From DQG towards DQG+T1+T2, one inequality at a time: arsabenzene (C₅H₅As) with C3–H3 at 1.3 Å, (8e, 8o)

The model geometry is planar C2v, with these bond lengths in Å: C1–C2, C1–C5 1.39; C2–C3, C4–C5 1.38; C3–As, C4–As 1.85; C1–H1 1.08; C2–H2, C5–H5 1.08; C3–H3, C4–H4 1.09. Angles: C5–C1–C2 124°, C3–C2–C1 124°, H2–C2–C1 117°, H3–C3–C2 117°. From there C3–H3 is set to 1.3 Å, the pieces moving rigidly. H is the Coulomb Hamiltonian of 8 electrons in the 8 natural orbitals of a ¹A′ CASSCF/def2-SVP solution, with 30 inner orbitals (24 a′, 6 a″) kept full. This finite model is defined by its integrals in double precision, and its lower bounds say nothing about the continuum.

Orbitals (Cs labels; main atomic weights):
1 (a′): σ(C1–C2); C1 2p 38%, C2 2p 28%, C2 2s 19%
2 (a′): σ(C2–C3); C2 2p 42%, C3 2p 30%
3 (a′): σ(C3–H3); H3 1s 46%, C3 2p 44%
4 (a″): π(C2–C3); C3 2p 44%, C2 2p 43%
5 (a″): π*(C2–C3); C3 2p 45%, C2 2p 42%
6 (a′): σ*(C3–H3); H3 1s 51%, C3 2p 29%
7 (a′): σ*(C2–C3); C3 2p 31%, C2 2s 25%, C2 2p 24%
8 (a′): σ*(C1–C2); C2 2p 33%, C1 2p 27%, C1 2s 20%

The determinant Φ with occupations |22220000⟩ lies at −2425.9784 hartree. E is H's lowest singlet eigenvalue, in millihartree (mEh) from there, and −E will be called the correlation energy. Starting from the DQG lower bound, how much does each short violated inequality of type T1 or T2 buy?

Energy bounds are rounded outwards (lower ones down, upper ones up). The gaps and percentages that follow come from the printed numbers.

⟨H⟩ is linear in the one- and two-electron density matrices (the moments), so its minimum under conditions that every state obeys is a lower bound, here certified in interval arithmetic. The minimizing moments are called the optimum. With annihilators a, occupations n = a†a and their total N, ⟨B†B⟩ ≥ 0 for any linear combination B of monomials aa (D), a†a† (Q) or a†a (G). For aaa (T1) or a†aa (T2), the three-electron terms cancel in ⟨B†B + BB†⟩ ≥ 0. The moments are spin-invariant, and obey the sum rules ⟨X(N − 8)⟩ = ⟨XS_z⟩ = 0 for X = 1 or a†a.

Full CI (924 ¹A′ functions) gives a state Ψ with the leading weights |22220000⟩ 0.949, |22020200⟩ 0.015, |22202000⟩ 0.014, |21211010⟩ 0.0067, |02220002⟩ 0.0033, |20220020⟩ 0.0027 and occupations 1.989, 1.982, 1.965, 1.959, 0.041, 0.035, 0.018, 0.011. Ψ proves E ≤ −84.838 and is numerically exact, so a lower bound's gap to that is its own slack. DQG gives E ≥ −92.04, a gap of 8.5% of the correlation energy, and DQG+T1+T2 gives E ≥ −85.056 (0.26%, in 9.1 s). Each step below finds a few monomials that expose a violation in the last optimum, imposes the condition on all their combinations (a small block of its matrix), and minimizes again. Progress is given as a share of the way from DQG to DQG+T1+T2. Moments are uncertified, and those of the DQG optimum include the occupations 1.987, 1.980, 1.963, 1.953, 0.048, 0.038, 0.020, 0.013.

Step 1. The optimum violates T2 on orbitals 3 [σ(C3–H3)], 4 [π(C2–C3)], 5 [π*(C2–C3)] and 6 [σ*(C3–H3)]. Take B₁ = a†₃↓a₆↓a₄↑ and B₂ = a†₃↓a₅↓a₃↑ (braces are anticommutators).
rounded mean of | Ψ | DQG
{B₁†, B₁} = (1−n₃↓)n₄↑n₆↓ + n₃↓(1−n₄↑)(1−n₆↓) = n₃↓ − n₃↓n₄↑ − n₃↓n₆↓ + n₄↑n₆↓ | 0.0342 | 0.0339
{B₂†, B₂} = n₃↑(1−n₃↓)n₅↓ + (1−n₃↑)n₃↓(1−n₅↓) | 0.0018 | 0.0000
{B₁†, B₂} = [(1−n₃↓) + n₃↓]a†₄↑a†₆↓a₅↓a₃↑ = a†₄↑a†₆↓a₅↓a₃↑ | 0.0042 | 0.0080
In the last column B₂ has a mean square of about zero, which by Cauchy–Schwarz leaves no room for such a cross term. For B = B₁ − 3B₂, ⟨B†B + BB†⟩ = 0.0339 + 9×0.0000 − 6×0.0080 = −0.0141, against 0.0252 in Ψ. Then E ≥ −91.97, up by 0.07, and 1.0% of the way.

Step 2. The optimum violates T2 on orbitals 3 [σ(C3–H3)], 4 [π(C2–C3)], 5 [π*(C2–C3)] and 6 [σ*(C3–H3)]. Take B₁ = a†₅↓a₆↑a₄↑ and B₂ = a†₆↓a₆↑a₃↑.
rounded mean of | Ψ | after step 1
{B₁†, B₁} = n₄↑(1−n₅↓)n₆↑ + (1−n₄↑)n₅↓(1−n₆↑) = n₅↓ − n₄↑n₅↓ + n₄↑n₆↑ − n₅↓n₆↑ | 0.0304 | 0.0289
{B₂†, B₂} = n₃↑n₆↑(1−n₆↓) + (1−n₃↑)(1−n₆↑)n₆↓ | 0.0012 | 0.0004
{B₁†, B₂} = −[n₆↑ + (1−n₆↑)]a†₄↑a†₆↓a₅↓a₃↑ = −a†₄↑a†₆↓a₅↓a₃↑ | −0.0042 | −0.0071
In the last column the cross term's size exceeds the Cauchy–Schwarz limit √(0.0289×0.0004) = 0.0034. For B = B₁ + 3B₂, ⟨B†B + BB†⟩ = 0.0289 + 9×0.0004 − 6×0.0071 = −0.0101, against 0.0160 in Ψ. Then E ≥ −91.85, up by 0.12, and 2.7% of the way.

Step 3. The optimum violates T2 on orbitals 3 [σ(C3–H3)], 4 [π(C2–C3)], 5 [π*(C2–C3)] and 6 [σ*(C3–H3)]. Take B₁ = a†₅↓a₆↓a₆↑ and B₂ = a†₄↓a₆↑a₃↓.
rounded mean of | Ψ | after step 2
{B₁†, B₁} = (1−n₅↓)n₆↑n₆↓ + n₅↓(1−n₆↑)(1−n₆↓) = n₅↓ − n₅↓n₆↑ − n₅↓n₆↓ + n₆↑n₆↓ | 0.0341 | 0.0324
{B₂†, B₂} = n₃↓(1−n₄↓)n₆↑ + (1−n₃↓)n₄↓(1−n₆↑) | 0.0024 | 0.0005
{B₁†, B₂} = −[n₆↑ + (1−n₆↑)]a†₄↓a†₆↓a₅↓a₃↓ = −a†₄↓a†₆↓a₅↓a₃↓ | −0.0068 | −0.0080
In the last column the cross term's size exceeds the Cauchy–Schwarz limit √(0.0324×0.0005) = 0.0040. For B = B₁ + 3B₂, ⟨B†B + BB†⟩ = 0.0324 + 9×0.0005 − 6×0.0080 = −0.0111, against 0.0149 in Ψ. Then E ≥ −91.79, up by 0.06, and 3.6% of the way.

Step 4. The optimum violates T2 on orbitals 3 [σ(C3–H3)], 4 [π(C2–C3)], 5 [π*(C2–C3)] and 6 [σ*(C3–H3)]. Take B₁ = a†₃↓a₆↑a₄↑ and B₂ = a†₃↓a₅↑a₃↑.
rounded mean of | Ψ | after step 3
{B₁†, B₁} = (1−n₃↓)n₄↑n₆↑ + n₃↓(1−n₄↑)(1−n₆↑) = n₃↓ − n₃↓n₄↑ − n₃↓n₆↑ + n₄↑n₆↑ | 0.0338 | 0.0344
{B₂†, B₂} = n₃↑(1−n₃↓)n₅↑ + (1−n₃↑)n₃↓(1−n₅↑) | 0.0024 | 0.0009
{B₁†, B₂} = [(1−n₃↓) + n₃↓]a†₄↑a†₆↑a₅↑a₃↑ = a†₄↑a†₆↑a₅↑a₃↑ | 0.0068 | 0.0080
In the last column the cross term's size exceeds the Cauchy–Schwarz limit √(0.0344×0.0009) = 0.0056. For B = B₁ − 3B₂, ⟨B†B + BB†⟩ = 0.0344 + 9×0.0009 − 6×0.0080 = −0.0055, against 0.0146 in Ψ. Then E ≥ −91.72, up by 0.07, and 4.6% of the way.

Step 5. The optimum violates T2 on orbitals 3 [σ(C3–H3)], 5 [π*(C2–C3)] and 6 [σ*(C3–H3)]. Take B₁ = a†₆↓a₅↑a₃↓ and B₂ = a†₅↓a₆↑a₃↓.
rounded mean of | Ψ | after step 4
{B₁†, B₁} = n₃↓n₅↑(1−n₆↓) + (1−n₃↓)(1−n₅↑)n₆↓ = n₆↓ + n₃↓n₅↑ − n₃↓n₆↓ − n₅↑n₆↓ | 0.0342 | 0.0321
{B₂†, B₂} = n₃↓(1−n₅↓)n₆↑ + (1−n₃↓)n₅↓(1−n₆↑) | 0.0012 | −0.0001
{B₁†, B₂} = −[n₃↓ + (1−n₃↓)]a†₅↑a†₅↓a₆↓a₆↑ = −a†₅↑a†₅↓a₆↓a₆↑ | −0.0017 | −0.0049
The last column's −0.0001 for B₂ is already impossible, and the cross term makes it worse. For B = B₁ + 4B₂, ⟨B†B + BB†⟩ = 0.0321 − 16×0.0001 − 8×0.0049 = −0.0087, against 0.0398 in Ψ. Then E ≥ −91.69, up by 0.03, and 5.0% of the way.

Step 6. The optimum violates T2 on orbitals 2 [σ(C2–C3)], 3 [σ(C3–H3)], 6 [σ*(C3–H3)] and 7 [σ*(C2–C3)]. Take B₁ = a†₇↓a₆↑a₃↑ and B₂ = a†₃↓a₃↑a₂↑.
rounded mean of | Ψ | after step 5
{B₁†, B₁} = n₃↑n₆↑(1−n₇↓) + (1−n₃↑)(1−n₆↑)n₇↓ = n₇↓ + n₃↑n₆↑ − n₃↑n₇↓ − n₆↑n₇↓ | 0.0011 | 0.0011
{B₂†, B₂} = n₂↑n₃↑(1−n₃↓) + (1−n₂↑)(1−n₃↑)n₃↓ | 0.0016 | 0.0009
{B₁†, B₂} = −[n₃↑ + (1−n₃↑)]a†₃↓a†₆↑a₇↓a₂↑ = −a†₃↓a†₆↑a₇↓a₂↑ | −0.0004 | −0.0017
In the last column the cross term's size exceeds the Cauchy–Schwarz limit √(0.0011×0.0009) = 0.0010. For B = B₁ + B₂, ⟨B†B + BB†⟩ = 0.0011 + 0.0009 − 2×0.0017 = −0.0014, against 0.0019 in Ψ. Then E ≥ −91.67, up by 0.02, and 5.3% of the way.

Step 7. The optimum violates T2 on orbitals 1 [σ(C1–C2)], 4 [π(C2–C3)], 5 [π*(C2–C3)] and 8 [σ*(C1–C2)]. Take B₁ = a†₁↓a₅↑a₁↑ and B₂ = a†₄↓a₈↑a₁↑.
rounded mean of | Ψ | after step 6
{B₁†, B₁} = n₁↑(1−n₁↓)n₅↑ + (1−n₁↑)n₁↓(1−n₅↑) = n₁↓ − n₁↑n₁↓ + n₁↑n₅↑ − n₁↓n₅↑ | 0.0016 | 0.0008
{B₂†, B₂} = n₁↑(1−n₄↓)n₈↑ + (1−n₁↑)n₄↓(1−n₈↑) | 0.0007 | 0.0001
{B₁†, B₂} = −[n₁↑ + (1−n₁↑)]a†₄↓a†₅↑a₈↑a₁↓ = −a†₄↓a†₅↑a₈↑a₁↓ | −0.0002 | −0.0010
In the last column the cross term's size exceeds the Cauchy–Schwarz limit √(0.0008×0.0001) = 0.0003. For B = B₁ + B₂, ⟨B†B + BB†⟩ = 0.0008 + 0.0001 − 2×0.0010 = −0.0011, against 0.0019 in Ψ. Then E ≥ −91.66, up by 0.01, and 5.4% of the way.

Step 8. The optimum violates T1 on orbitals 2 [σ(C2–C3)], 3 [σ(C3–H3)], 6 [σ*(C3–H3)] and 7 [σ*(C2–C3)]. Take B₁ = a₇↑a₆↑a₂↑ and B₂ = a₇↑a₆↑a₃↑.
rounded mean of | Ψ | after step 7
{B₁†, B₁} = n₂↑n₆↑n₇↑ + (1−n₂↑)(1−n₆↑)(1−n₇↑) = 1 − n₂↑ − n₆↑ − n₇↑ + n₂↑n₆↑ + n₂↑n₇↑ + n₆↑n₇↑ | 0.0012 | 0.0007
{B₂†, B₂} = n₃↑n₆↑n₇↑ + (1−n₃↑)(1−n₆↑)(1−n₇↑) | 0.0004 | 0.0001
{B₁†, B₂} = [n₆↑n₇↑ − (1−n₆↑)(1−n₇↑)]a†₂↑a₃↑ = −(1 − n₆↑ − n₇↑)a†₂↑a₃↑ | 0.0000 | −0.0009
In the last column the cross term's size exceeds the Cauchy–Schwarz limit √(0.0007×0.0001) = 0.0003. For B = B₁ + B₂, ⟨B†B + BB†⟩ = 0.0007 + 0.0001 − 2×0.0009 = −0.0010, against 0.0016 in Ψ. Then E ≥ −91.64, up by 0.02, and 5.7% of the way.

Some later steps, taken in the same way:
step | type | the block's lowest eigenvalue | E ≥ | of the way | gap over −E
10 | T1 | −0.00066 | −91.51 | 7.6% | 7.9%
15 | T2 | −0.00040 | −91.46 | 8.3% | 7.8%
20 | T1 | −0.00065 | −91.30 | 11% | 7.6%
30 | T1 | −0.00042 | −91.18 | 12% | 7.5%
40 | T1 | −0.00057 | −90.99 | 15% | 7.3%

At step 10, withdrawing the block of step 1, 2, 3, 4, 5, 6, 7 or 8 would cost under 0.01, under 0.01, 0.01, 0.07, under 0.01, 0.03, 0.01 or 0.01 mEh. After step 40, the whole matrices still have an eigenvalue of −0.0031 in T1 and −0.0052 in T2.